A lower bound from an effective Hamiltonian: 4 electrons in 5 orbitals of dimethylzinc with its C1–Zn and Zn–C3 bonds stretched to 4.70 Å

Dimethylzinc (C₂H₆Zn, SMILES C[Zn]C, with its heavy atoms numbered from the left), with its C1–Zn and Zn–C3 bonds stretched from 2.04 to 4.70 Å. Its heavy atoms lie along y. We keep 4 electrons in 5 atom-centred combinations of RHF/def2-SVP orbitals, and freeze the other 44. They are 1 = sp(C1), 2 = sp(C3), 3 = s(Zn), 4 = px(Zn), 5 = py(Zn).
H = Σ h_pq E_pq + ½ Σ (pq|rs) (E_pq E_rs − δ_qr E_ps), where E_pq = a†_p↑ a_q↑ + a†_p↓ a_q↓. It is defined by these rounded integrals, in millihartree, with h_pq = h_qp and (pq|rs) = (qp|rs) = (rs|pq). Any others are small, and are set to zero.
h11 = −711, h22 = −711, h33 = −828, h44 = −606, h55 = −612, h12 = 9, h13 = −9, h15 = −9, h23 = −9, h25 = 9
(11|11) = 560, (11|22) = 69, (11|33) = 121, (11|44) = 118, (11|55) = 131, (22|22) = 560, (22|33) = 121, (22|44) = 118, (22|55) = 131, (33|33) = 309, (33|44) = 320, (33|55) = 312, (44|44) = 363, (44|55) = 310, (55|55) = 345
(34|34) = 73, (35|35) = 71, (45|45) = 22
(11|12) = 12, (11|13) = −5, (11|15) = −6, (11|35) = 25, (22|12) = 12, (22|23) = −5, (22|25) = 6, (22|35) = −25, (33|15) = −6, (33|25) = 6, (44|15) = −6, (44|25) = 6, (55|15) = −7, (55|25) = 7

The aim is a lower bound on the lowest singlet level of one symmetry from a small matrix. The search is for the few configurations that have to be treated exactly. The exact low levels and their states were computed first, by diagonalization. No proof relies on them, but they were used to pose the problem, and help to choose the symmetry, where to start, which bounds to try or keep and when to stop. A ket such as |ud200⟩ is the normalized, spin-adapted configuration with those occupations n1, n2, …, where u and d are single electrons that raise and lower the running spin by ½ (Condon–Shortley phases, creators in orbital order). Numbers are shown rounded, so 0.00 need not be exactly zero, and bounds are rounded outwards. Any number whose inputs aren't all shown comes from unrounded values, and a list of the lowest or largest may stop within a tie.

Setting up
Every term of H conserves the parity of n4. E₁ ≤ E₂ ≤ … are the levels of H on the 30 singlet configurations of 4 electrons with n4 even.
Measure energies from ⟨ud200|H|ud200⟩ = h11 + h22 + 2h33 + (33|33) + (11|22) + 2(11|33) + 2(22|33) = −711 − 711 − 2·828 + 309 + 69 + 2·121 + 2·121 = −2216. The mean field of |ud200⟩, F_pq = h_pq + Σ_r n_r [(pq|rr) − ½(pr|rq)], has F11 = −120, F22 = −120, F33 = −277, F44 = 197, F55 = 203, F12 = 21, F13 = −11.5, F15 = −24, F23 = −11.5 and F25 = 24.
The lowest diagonal energies:
  |ud200⟩ at 0
  ⟨uud0d|H|uud0d⟩ = F55 − F33 − (33|55) = 203 + 277 − 312 = 168 (s(Zn) → py(Zn))
  ⟨udu0d|H|udu0d⟩ = F55 − F33 − (33|55) + 2(35|35) = 203 + 277 − 312 + 2·71 = 310
  |2ud00⟩ at 316, |u2d00⟩ at 316, |u020d⟩ at 472

Round 1
Gershgorin's theorem, with positive weights w, comes from a square (w_g c_f ± w_f c_g)² in the amplitudes of each two coupled configurations. Outside a chosen model space, it puts H above the diagonal matrix G_f = H_ff − R_f/w_f, with R_f = Σ |H_fg| w_g over the others outside. If the model space has m configurations, then by min-max level m + 1 is at least the lowest row G_f.
Take |ud200⟩ as the model space. Equal weights give:
  |uud0d⟩: 168 − (27 to |u0d02⟩ + 27 to |0ud02⟩ + 26 to |2ud00⟩ + 82 to 5 others) = 6
  |udu0d⟩: 310 − (29.7 to |20u0d⟩ + 30 to |02u0d⟩ + 15.6 to |u0d02⟩ + 78 to 7 others) = 157
The other 27 rows are at least 169. So E₂ ≥ 6. Ten targets for unequal weights were also tried in the fold below, but gain little or nothing. Solving numerically puts the best energy e for the fold below near −38. For comparison, first take e = 0.
Let i and j run over a model space, and on the span of the other configurations let H be at least a diagonal matrix with entries b_f > e. Completing the square in their amplitudes folds them into the effective Hamiltonian M_ij = H_ij − Σ_f H_if H_fj/(b_f − e) (Löwdin's partitioning). As H − e has no more negative eigenvalues than M − e, and M falls as e rises, level k is at least the lesser of e and M's k-th eigenvalue.
Fold into |ud200⟩, with b_f = G_f and e = 0. The largest terms:
  |20200⟩: coupling 30; H_ff = 491, b_f − e = 225
  |ud020⟩: coupling 73; H_ff = 486, b_f − e = 345
  |ud002⟩: coupling 71; H_ff = 508, b_f − e = 365
  |02200⟩: coupling 30; H_ff = 491, b_f − e = 225
Then:
  M11 = 0 − 73²/345 − 71²/365 − 30²/225 − … = −42.9
So E₁ ≥ −42.9. As e falls from 0, M rises at the rate Σ H_1f²/(b_f − e)² = 0.14 at first, so the two meet below −43/1.14 = −37, rounded up.
Fold into |ud200⟩, with b_f = G_f and e = −38. The largest terms:
  |20200⟩: coupling 30; H_ff = 491, b_f − e = 263
  |ud020⟩: coupling 73; H_ff = 486, b_f − e = 383
  |ud002⟩: coupling 71; H_ff = 508, b_f − e = 403
  |02200⟩: coupling 30; H_ff = 491, b_f − e = 263
Then:
  M11 = 0 − 73²/383 − 71²/403 − 30²/263 − … = −38.03
So E₁ ≥ −38.1.
A configuration with the coupling v to M's eigenvector costs the bound v²/(b_f − e), against a second-order estimate of v²/(H_ff − e). Moving it into the model space should save about the difference, but moving in a low configuration may instead raise every b_f.
Candidates:
  |2ud00⟩: H_ff = 316, v = 14, cost 0.94, estimate 0.55
  |20200⟩: H_ff = 491, v = 30, cost 3.3, estimate 1.7
  |uud0d⟩: H_ff = 168, v = 0, cost 0, estimate 0
  |ud020⟩: H_ff = 486, v = 73, cost 14, estimate 10
  |ud002⟩: H_ff = 508, v = 71, cost 13, estimate 9.2
Moving in each pair, with a new scan of the targets for each, but keeping equal weights where they do nearly as well:
  |2ud00⟩ and |20200⟩, with equal weights: E₁ ≥ −36.48
  |2ud00⟩ and |uud0d⟩, with t = 250: E₁ ≥ −35.27
  |2ud00⟩ and |ud020⟩, with t = 0.7 H_ff − 10: E₁ ≥ −31.62
  |2ud00⟩ and |ud002⟩, with t = 0.7 H_ff − 10: E₁ ≥ −32.03
  |20200⟩ and |uud0d⟩, with equal weights: E₁ ≥ −36.55
  |20200⟩ and |ud020⟩, with equal weights: E₁ ≥ −31.82
  |20200⟩ and |ud002⟩, with equal weights: E₁ ≥ −32.17
  |uud0d⟩ and |ud020⟩, with t = 230: E₁ ≥ −30.33
  |uud0d⟩ and |ud002⟩, with t = 230: E₁ ≥ −30.71
  |ud020⟩ and |ud002⟩, with t = 0.8 H_ff − 70: E₁ ≥ −28.61

Round 2
Take |ud200⟩, |ud020⟩ and |ud002⟩ as the model space. To reach a target t, start at w = 1 and keep raising each weight to the first whole number above R_f/(H_ff − t).
Take the target t = 0.8 H_ff − 70. 10 rows fall short, the worst needing 162/104 = 1.6 for |uud0d⟩, 266/168 = 1.6 for |20200⟩ and 266/168 = 1.6 for |02200⟩. The weights settle at 21 for |uud0d⟩; 20 for |20200⟩ and |02200⟩; 17 for |udu0d⟩, |2ud00⟩ and |u2d00⟩; 2 to 16 for 20 more; 1 elsewhere. For example:
  |uud0d⟩: 168 − (25.7·17 to |2ud00⟩ + 25.7·17 to |u2d00⟩ + 1212 to 6 others)/21 = 69
Fold into |ud200⟩, |ud020⟩ and |ud002⟩, with b_f = 0.8 H_ff − 70 and e = −28.61. The largest terms:
  |20200⟩: couplings 30, 0, 0; H_ff = 491, b_f − e = 351
  |20020⟩: couplings 0, 30, 0; H_ff = 977, b_f − e = 740
  |u020d⟩: couplings 21, 0, 0; H_ff = 472, b_f − e = 336
  |02200⟩: couplings 30, 0, 0; H_ff = 491, b_f − e = 351
  |0u20d⟩: couplings −21, 0, 0; H_ff = 472, b_f − e = 336
Then:
  M11 = 0 − 30²/351 − 30²/351 − 21²/336 − … = −9.50
  M22 = 486 − 30²/740 − 30²/740 − 21²/766 − … = 482.18
  M33 = 508 − 22²/408 − 22²/408 − 30²/758 − … = 503.00
M's lower triangle:
  |ud200⟩: −9.50
  |ud020⟩: 73.00, 482.18
  |ud002⟩: 71.00, 22.00, 503.00
Its eigenvalues are −28.61, 469.07 and 535.22. So E₁ ≥ −28.61.
The eigenvector for E₁ is (0.98, −0.14, −0.13). Candidates:
  |2ud00⟩: H_ff = 316, v = 13.8, cost 0.90, estimate 0.55
  |20200⟩: H_ff = 491, v = 29, cost 2.4, estimate 1.6
  |uud0d⟩: H_ff = 168, v = 0, cost 0, estimate 0
  |u020d⟩: H_ff = 472, v = 20.6, cost 1.3, estimate 0.85
  |02200⟩: H_ff = 491, v = 29, cost 2.4, estimate 1.6
Moving in each pair, with a new scan of the targets for each:
  |2ud00⟩ and |20200⟩, with t = 0.7 H_ff − 10: E₁ ≥ −28.00
  |2ud00⟩ and |uud0d⟩, with t = 0.6 H_ff + 60: E₁ ≥ −27.80
  |2ud00⟩ and |u020d⟩, with t = 0.7 H_ff − 10: E₁ ≥ −28.29
  |2ud00⟩ and |02200⟩, with t = 0.7 H_ff: E₁ ≥ −27.93
  |20200⟩ and |uud0d⟩, with t = 0.6 H_ff + 50: E₁ ≥ −27.82
  |20200⟩ and |u020d⟩, with t = 0.8 H_ff − 60: E₁ ≥ −27.83
  |20200⟩ and |02200⟩, with t = 0.9 H_ff − 90: E₁ ≥ −27.84
  |uud0d⟩ and |u020d⟩, with t = 0.6 H_ff + 50: E₁ ≥ −27.96
  |uud0d⟩ and |02200⟩, with t = 0.6 H_ff + 50: E₁ ≥ −27.82
  |u020d⟩ and |02200⟩, with t = 0.8 H_ff − 60: E₁ ≥ −28.21

Round 3
Take |ud200⟩, |ud020⟩, |ud002⟩, |2ud00⟩ and |uud0d⟩ as the model space.
Take the target t = 0.6 H_ff + 60. Six rows fall short, the worst needing 138/64 = 2.2 for |udu0d⟩, 253/136 = 1.9 for |20200⟩ and 266/136.4 = 1.95 for |02200⟩. The weights settle at 18 for |udu0d⟩; 17 for |02200⟩; 13 for |u2d00⟩; 12 for |0u20d⟩ and |20200⟩; 11 for |02u0d⟩; 10 for |u020d⟩; 2 to 8 for 15 more; 1 elsewhere. For example:
  |udu0d⟩: 310 − (30·11 to |02u0d⟩ + 30·8 to |20u0d⟩ + 588 to 7 others)/18 = 246
Fold into |ud200⟩, |ud020⟩, |ud002⟩, |2ud00⟩ and |uud0d⟩, with b_f = 0.6 H_ff + 60 and e = −27.8. The largest terms:
  |2u00d⟩: couplings 0, 0, 22, 25, 17; H_ff = 562, b_f − e = 425
  |20200⟩: couplings 30, 0, 0, −13, 0; H_ff = 491, b_f − e = 382
  |u2d00⟩: couplings 14, 0, 0, −33, −26; H_ff = 316, b_f − e = 277
  |u200d⟩: couplings 0, 0, −22, 0, −17; H_ff = 562, b_f − e = 425
  |u0d02⟩: couplings 0, 0, −9, 0, −27; H_ff = 734, b_f − e = 528
  |02200⟩: couplings 30, 0, 0, 0, 0; H_ff = 491, b_f − e = 382
Then:
  M11 = 0 − 30²/382 − 30²/382 − 21²/371 − … = −7.70
  M22 = 486 − 30²/674 − 30²/674 − 21²/693 − … = 481.81
  M33 = 508 − 30²/687 − 30²/687 − 22²/425 − … = 502.85
  M44 = 316 − 33²/277 − 25²/425 − 15²/274 − … = 308.26
  M45 = −25.72 − 33·25.7/277 − 25·17.1/425 = −29.79
M's lower triangle:
  |ud200⟩: −7.70
  |ud020⟩: 73.00, 481.81
  |ud002⟩: 71.00, 22.00, 502.849
  |2ud00⟩: 16.65, 0.00, −1.29, 308.264
  |uud0d⟩: 2.55, 0.00, −2.69, −29.79, 160.83
Its eigenvalues are −27.79, 155.21, 314.75, 468.80 and 535.08. So E₁ ≥ −27.8.

A trial state for E₁
Let ψ be the normalized lowest state in a trial space of selected configurations, with the mean μ (an upper bound), the residual r = (H − μ)ψ and the variance σ² = |r|². Select |ud200⟩, |ud020⟩, |ud002⟩, |2ud00⟩ and |uud0d⟩. Then μ = −19.86 and σ² = 2930. Here ψ = 0.98|ud200⟩ − 0.14|ud020⟩ − 0.13|ud002⟩ − 0.04|2ud00⟩ − 0.01|uud0d⟩.
The largest |r| are 30 on |20200⟩, 29 on |02200⟩ and 21 on |u020d⟩. Add all above 20, which takes the trial space from five to nine configurations. Then μ = −25.37 and σ² = 716.

Result
So E₁ lies in [−27.8, −25.3], a window of 2.5. Diagonalization gives E₁ = −26.667 and E₂ = 152 (computed).

A second case: two Zn–C σ bonds of dimethylzinc with its C1–Zn–C3 angle at 180°

Dimethylzinc (C₂H₆Zn, SMILES C[Zn]C, with its heavy atoms numbered from the left), with its C1–Zn–C3 angle set to 180°. Bond lengths in Å: C1–Zn, Zn–C3 2.04. We keep 4 electrons in 4 delocalized RHF/def2-SVP orbitals, named by their main parts, and freeze the other 44. Filled in the mean field: 1 = σ(C1–Zn) + σ(Zn–C3), 2 = σ(C1–Zn) − σ(Zn–C3). Empty: 3 = σ*(C1–Zn) − σ*(Zn–C3), 4 = σ*(C1–Zn) + σ*(Zn–C3).
Now H has these integrals:
h11 = −1409, h22 = −1346, h33 = −951, h44 = −591, h13 = −23, h24 = −34
(11|11) = 352, (11|22) = 360, (11|33) = 332, (11|44) = 318, (22|22) = 380, (22|33) = 337, (22|44) = 327, (33|33) = 329, (33|44) = 310, (44|44) = 301
(12|12) = 164, (13|13) = 61, (14|14) = 36, (23|23) = 75, (24|24) = 49, (34|34) = 89
(11|13) = 20, (11|24) = 12, (22|13) = 47, (22|24) = 33, (33|13) = 19, (33|24) = 21, (44|13) = 24, (44|24) = 19
(12|14) = 23, (12|23) = 92, (12|34) = 114, (13|24) = 51, (14|23) = 40, (14|34) = 24, (23|34) = 70

The aim is a lower bound on the lowest singlet level of one symmetry from a small matrix. The search is for the few configurations that have to be treated exactly. Again the exact levels and states were used to pose the problem, and help to choose the symmetry, where to start, which bounds to try or keep and when to stop.

Setting up
Every term of H conserves the parity of n2 + n4. E₁ ≤ E₂ ≤ … are the levels of H on the 12 singlet configurations of 4 electrons with n2 + n4 even.
Measure energies from ⟨2200|H|2200⟩ = 2h11 + 2h22 + (11|11) + (22|22) + 4(11|22) − 2(12|12) = −2·1409 − 2·1346 + 352 + 380 + 4·360 − 2·164 = −3666. The mean field of |2200⟩ has F11 = −501, F22 = −410, F33 = 251 and F44 = 614, with the rest at most 1 in size.
The lowest diagonal energies:
  |2200⟩ at 0
  ⟨u2d0|H|u2d0⟩ = F33 − F11 − (11|33) + 2(13|13) = 251 + 501 − 332 + 2·61 = 542
  ⟨2u0d|H|2u0d⟩ = F44 − F22 − (22|44) + 2(24|24) = 614 + 410 − 327 + 2·49 = 795
  |2020⟩ at 833, |0220⟩ at 979

Round 1
Take |2200⟩ as the model space.
Take the target t = 0.5 H_ff − 80, the best for the fold below of ten that were tried, each raised by bisection as far as limited weights allow. Four rows fall short, the worst needing 842/496.5 = 1.7 for |2020⟩, 611/569.5 = 1.1 for |0220⟩ and 1075/828 = 1.3 for |udud⟩. The weights settle at 30 for |2020⟩; 22 for |udud⟩; 21 for |0220⟩; 20 for |u2d0⟩; 15 for |2u0d⟩; 14 for |0202⟩; 13 for |uudd⟩ and |2002⟩; 9 for |0u2d⟩; 7 for |u0d2⟩; 6 for |0022⟩. For example:
  |2020⟩: 833 − (188·22 to |udud⟩ + 164·21 to |0220⟩ + 6891 to 7 others)/30 = 351
Solving numerically puts the best energy e for the fold below near −40. For comparison, first take e = 0.
Fold into |2200⟩, with b_f = 0.5 H_ff − 80 and e = 0. The largest terms:
  |2020⟩: coupling 75; H_ff = 833, b_f − e = 336.5
  |2002⟩: coupling 49; H_ff = 1519, b_f − e = 679.5
  |udud⟩: coupling −91; H_ff = 1495.5, b_f − e = 668
  |0220⟩: coupling 61; H_ff = 979, b_f − e = 409.5
Then:
  M11 = 0 − 75²/336.5 − 91²/668 − 61²/409.5 − … = −44.14
So E₁ ≥ −44.2. As e falls from 0, M rises at the rate Σ H_1f²/(b_f − e)² = 0.099 at first, so the two meet below −44/1.10 = −40.
Fold into |2200⟩, with b_f = 0.5 H_ff − 80 and e = −40. The largest terms:
  |2020⟩: coupling 75; H_ff = 833, b_f − e = 376.5
  |2002⟩: coupling 49; H_ff = 1519, b_f − e = 719.5
  |udud⟩: coupling −91; H_ff = 1495.5, b_f − e = 708
  |0220⟩: coupling 61; H_ff = 979, b_f − e = 449.5
Then:
  M11 = 0 − 75²/376.5 − 91²/708 − 61²/449.5 − … = −40.52
So E₁ ≥ −40.6.
Candidates:
  |2020⟩: H_ff = 833, v = 75, cost 15, estimate 6.4
  |u2d0⟩: H_ff = 542, v = −1.4, cost 0.009, estimate 0.003
  |udud⟩: H_ff = 1495.5, v = −91, cost 12, estimate 5.4
  |0220⟩: H_ff = 979, v = 61, cost 8.3, estimate 3.7
Moving in each pair, with a new scan of the targets for each, but keeping equal weights where they do nearly as well:
  |2020⟩ and |u2d0⟩, with t = 0.5 H_ff + 150: E₁ ≥ −26.6
  |2020⟩ and |udud⟩, with equal weights: E₁ ≥ −25.6
  |2020⟩ and |0220⟩, with t = 0.7 H_ff − 80: E₁ ≥ −26.5
  |u2d0⟩ and |udud⟩, with t = 0.5 H_ff + 130: E₁ ≥ −36.6
  |u2d0⟩ and |0220⟩, with t = 0.6 H_ff − 30: E₁ ≥ −27.9
  |udud⟩ and |0220⟩, with t = 0.7 H_ff − 70: E₁ ≥ −29.0

Round 2
Take |2200⟩, |2020⟩ and |udud⟩ as the model space. Equal weights give:
  |u2d0⟩: 542 − (62 to |0u2d⟩ + 49 to |u0d2⟩ + 46.5 to |uudd⟩ + 48.8 to 3 others) = 335.7
  |2u0d⟩: 795 − (62 to |u0d2⟩ + 61 to |0u2d⟩ + 54 to |uudd⟩ + 64 to 3 others) = 554
The other seven rows are at least 708. So E₄ ≥ 335.
Fold into |2200⟩, |2020⟩ and |udud⟩, with b_f = G_f and e = −25.6. The largest terms:
  |2u0d⟩: couplings 0, 99, 65; H_ff = 795, b_f − e = 579
  |2002⟩: couplings 49, 89, 177; H_ff = 1519, b_f − e = 1182
  |u2d0⟩: couplings −1.4, −130, −40; H_ff = 542, b_f − e = 361
  |0220⟩: couplings 61, 164, 177; H_ff = 979, b_f − e = 734
  |0202⟩: couplings 36, 0, 188; H_ff = 1683, b_f − e = 1016
Then:
  M11 = 0 − 61²/734 − 49²/1182 − 36²/1016 − … = −8.8
  M22 = 833 − 130²/361 − 164²/734 − 99²/579 − … = 718.0
  M33 = 1495.5 − 177²/734 − 188²/1016 − 177²/1182 − … = 1368.1
  M23 = 188 − 164·177/734 − 130·40/361 − 89·177/1182 + … = 114.8
  M13 = −91 − 61·177/734 − 49·177/1182 − 36·188/1016 + … = −119.9
M's lower triangle:
  |2200⟩: −8.8
  |2020⟩: 58.8, 718.0
  |udud⟩: −119.9, 114.8, 1368.1
Its eigenvalues are −25.5, 706.7 and 1396.2. So E₁ ≥ −25.6.
The eigenvector for E₁ is (0.99, −0.09, 0.09). Candidates:
  |2u0d⟩: H_ff = 795, v = −3.1, cost 0.017, estimate 0.012
  |2002⟩: H_ff = 1519, v = 57, cost 2.7, estimate 2.1
  |u2d0⟩: H_ff = 542, v = 7.0, cost 0.13, estimate 0.086
  |0220⟩: H_ff = 979, v = 62, cost 5.2, estimate 3.8
  |0202⟩: H_ff = 1683, v = 53.16, cost 2.8, estimate 1.65
Moving in each pair, with a new scan of the targets for each, but keeping equal weights where they do nearly as well:
  |2u0d⟩ and |2002⟩, with t = 0.8 H_ff − 30: E₁ ≥ −23.31
  |2u0d⟩ and |u2d0⟩, with t = 0.5 H_ff + 350: E₁ ≥ −24.31
  |2u0d⟩ and |0220⟩, with t = 0.8 H_ff − 40: E₁ ≥ −22.77
  |2u0d⟩ and |0202⟩, with equal weights: E₁ ≥ −22.75
  |2002⟩ and |u2d0⟩, with t = 0.6 H_ff + 220: E₁ ≥ −23.11
  |2002⟩ and |0220⟩, with t = 0.9 H_ff − 150: E₁ ≥ −21.70
  |2002⟩ and |0202⟩, with equal weights: E₁ ≥ −22.36
  |u2d0⟩ and |0220⟩, with t = 0.9 H_ff − 190: E₁ ≥ −22.73
  |u2d0⟩ and |0202⟩, with equal weights: E₁ ≥ −22.78
  |0220⟩ and |0202⟩, with equal weights: E₁ ≥ −21.79

Round 3
Take |2200⟩, |2020⟩, |udud⟩, |2002⟩ and |0220⟩ as the model space.
Take the target t = 0.9 H_ff − 150. Two rows fall short, needing 325/316 = 1.0 for |0u2d⟩ and 440/318 = 1.4 for |0202⟩. The weights settle at 11 for |0202⟩; 9 for |u2d0⟩, |2u0d⟩ and |0u2d⟩; 8 for |uudd⟩ and |u0d2⟩; 5 for |0022⟩. For example:
  |0202⟩: 1683 − (130·8 to |u0d2⟩ + 99·9 to |0u2d⟩ + 1527 to 4 others)/11 = 1369
Fold into |2200⟩, |2020⟩, |udud⟩, |2002⟩ and |0220⟩, with b_f = 0.9 H_ff − 150 and e = −21.7. The largest terms:
  |2u0d⟩: couplings 0, 99, 65, −20, 0; H_ff = 795, b_f − e = 587
  |u2d0⟩: couplings −1.4, −130, −40, 0, −2.8; H_ff = 542, b_f − e = 359.5
  |uudd⟩: couplings −19, 69, −0.87, −88, −88; H_ff = 1210.5, b_f − e = 961
  |0202⟩: couplings 36, 0, 188, 164, 89; H_ff = 1683, b_f − e = 1386
  |0u2d⟩: couplings 0, 33, −78, 0, −41; H_ff = 1662, b_f − e = 1367.5
  |0022⟩: couplings 0, 36, −91, 61, 49; H_ff = 2274, b_f − e = 1918
Then:
  M11 = 0 − 36²/1386 − 19²/961 − 1.4²/359.5 = −1.32
  M22 = 833 − 130²/359.5 − 99²/587 − 69²/961 − … = 762.07
  M33 = 1495.50 − 188²/1386 − 65²/587 − 78²/1367.5 − … = 1446.60
  M44 = 1519 − 164²/1386 − 88²/961 − 61²/1918 − … = 1488.33
  M45 = 0 − 164·89/1386 − 88.3·88.3/961 − 61·49/1918 = −20.20
M's lower triangle:
  |2200⟩: −1.32
  |2020⟩: 75.86, 762.07
  |udud⟩: −96.05, 167.80, 1446.60
  |2002⟩: 42.99, 98.18, 158.49, 1488.33
  |0220⟩: 56.93, 169.40, 164.51, −20.20, 962.66
Its eigenvalues are −21.70, 653.81, 968.66, 1366.08 and 1691.49. So E₁ ≥ −21.7.

A trial state for E₁
Select |2200⟩, |2020⟩, |udud⟩, |2002⟩ and |0220⟩. Then μ = −19.8 and σ² = 2280. Here ψ = 0.99|2200⟩ − 0.09|2020⟩ + 0.08|udud⟩ − 0.06|0220⟩ − 0.04|2002⟩.
The largest |r| are 40 on |0202⟩, 17 on |uudd⟩ and 16 on |0022⟩. Add all above 10, which takes the trial space from five to eight configurations. Then μ = −21.19 and σ² = 114.

Result
So E₁ lies in [−21.7, −21.1], a window of 0.6. Diagonalization gives E₁ = −21.332 and E₂ = 466 (computed).